Free energy of the spin-½ XXZ model on the square–octagon lattice with two types of bond at T = 3

The infinite square–octagon lattice has sites A, B, C and D in each cell (x,y). With a bare letter meaning cell 0, the bonds of type 1 are the translates of A–B, A–C, A–D(0,−1), B–D and C–D; those of type 2 are the translates of B–C(−1,0). Each site has Pauli matrices X, Y, Z, and H is the sum of −XᵢXⱼ − YᵢYⱼ − (1/2) ZᵢZⱼ over bonds of type 1 and −(1/2) XᵢXⱼ − (1/2) YᵢYⱼ − (1/4) ZᵢZⱼ over bonds of type 2. Bound f = −T ln tr e^(−H/T) per site.

Bounds are rounded outwards (lower ones down, upper ones up). Gaps and their scale Δ come from the printed numbers, and Δ is rounded up.

Cover the lattice with copies of a tile of N sites. The product of their Gibbs states gives Nf ≤ −T ln tr e^(−H_tile/T) + ⟨cut bonds⟩ (Gibbs–Bogoliubov).

The tile 1 = A, 2 = B, 3 = C, 4 = D has these levels, with Sᶻ = ΣZᵢ/2.
Sᶻ = 0: on ↑↑↓↓, ↑↓↑↓, ↑↓↓↑, ↓↑↑↓, ↓↑↓↑, ↓↓↑↑, [0, 0, −2, −2, 0, 0; 0, 0, −2, −2, 0, 0; −2, −2, 2, 0, −2, −2; −2, −2, 0, 2, −2, −2; 0, 0, −2, −2, 0, 0; 0, 0, −2, −2, 0, 0] gives 1 − √33, 0 (×3), 2, 1 + √33
Sᶻ = ±1: on ↑↑↑↓, ↑↑↓↑, ↑↓↑↑, ↓↑↑↑, [0, −2, −2, 0; −2, 0, 0, −2; −2, 0, 0, −2; 0, −2, −2, 0] gives −4, 0 (×2), 4
Sᶻ = ±2: −2
The trace is e^(1.5815) + 2e^(4/3) + 2e^(2/3) + 7 + e^(−2/3) + 2e^(−4/3) + e^(−2.248) ≈ 24.491, and the cut bonds average zero, so f ≤ −2.3987.

These are the bounds from the tiles found to keep the most squared coupling, with times that leave out that search.
N | bonds kept | f ≤ | time
4 | 4 of 6 | −2.3987 | 0.01 s
8 | 9 of 12 | −2.4337 | 0.02 s
12 | 14 of 18 | −2.4454 | 1 s

Now order the sites by y, then x, then letter. Give each a shield, a few earlier sites, and let h be its bonds to earlier sites. By strong subadditivity, f is at least the mean over sites of ⟨h⟩ − T[S(site and shield) − S(shield)]. Each term alone is at least −T ln λmax(R), where R is e^(−h/T) traced over the site.
A has the earlier neighbour D(0,−1), and R = 2.223. Its shield then grows by C(−1,0), D(1,−1), D(−1,0), D(2,−1).
B has the earlier neighbours A, C(−1,0), and R has eigenvalues 2.052, 2.305 (×2), 2.481. Its shield then grows by D(1,−1), D(−1,0), D(2,−1).
C has the earlier neighbour A, and R = 2.223. Its shield then grows by B, D(1,−1), D(−1,0), D(2,−1).
D has the earlier neighbours C, B, and R has eigenvalues 2.000, 2.497 (×2), 2.857. Its shield then grows by D(−1,0), D(1,−1), D(−2,0).
So −(3/4) ln(2.223 × 2.481 × 2.223 × 2.857) gives f ≥ −2.67. The Markov entropy decomposition instead minimizes that mean over density matrices that agree wherever their images under H's symmetries overlap, with shields grown to k sites. Its gap to the best tiling's f ≤ −2.4454 is given relative to Δ = 0.423, the most that the best lower bound lets f lie below −T ln 2.
k | unknown averages | f ≥ | gap/Δ | time
1 | 10 | −2.5727 | 30% | 0.2 s
2 | 12 | −2.5069 | 15% | 0.1 s
3 | 66 | −2.5029 | 14% | 0.2 s
4 | 213 | −2.5021 | 13% | 0.6 s
5 | 947 | −2.5021 | 13% | 4 s

These are some uncertified averages in the density matrices that attain those bounds, with a dash where none of them holds the sites.
average | k = 1 | k = 2 | k = 5
⟨XX⟩ on A, B | 0.323 | 0.287 | 0.283
⟨ZZ⟩ on A, B | 0.039 | 0.056 | 0.056
⟨XX⟩ on A, D(0,−1) | 0.273 | 0.276 | 0.273
⟨ZZ⟩ on A, D(0,−1) | 0.063 | 0.055 | 0.063
⟨XX⟩ on B, C(−1,0) | 0.297 | 0.174 | 0.141
⟨ZZ⟩ on B, C(−1,0) | 0.038 | 0.051 | 0.049
⟨XX⟩ on A, C(−1,0) | 0.528 | 0.141 | 0.046
⟨XX⟩ on D(0,−1), C(−1,0) | – | 0.333 | 0.015
⟨XX⟩ on C, B | 0.543 | 0.165 | 0.160

For comparison, the high-temperature series −T ln 2 − (189/128)T⁻¹ + (41/64)T⁻² + (3387/4096)T⁻³ is no bound. It is set beside the bounds on f here.
T | k = 4 ≥ | tiles ≤ | series
12 | −8.437 | −8.422 | −8.436
6 | −4.388 | −4.359 | −4.383
3 | −2.503 | −2.445 | −2.470
3/2 | −1.756 | −1.645 | −1.494
3/4 | −1.558 | −1.382 | 0.610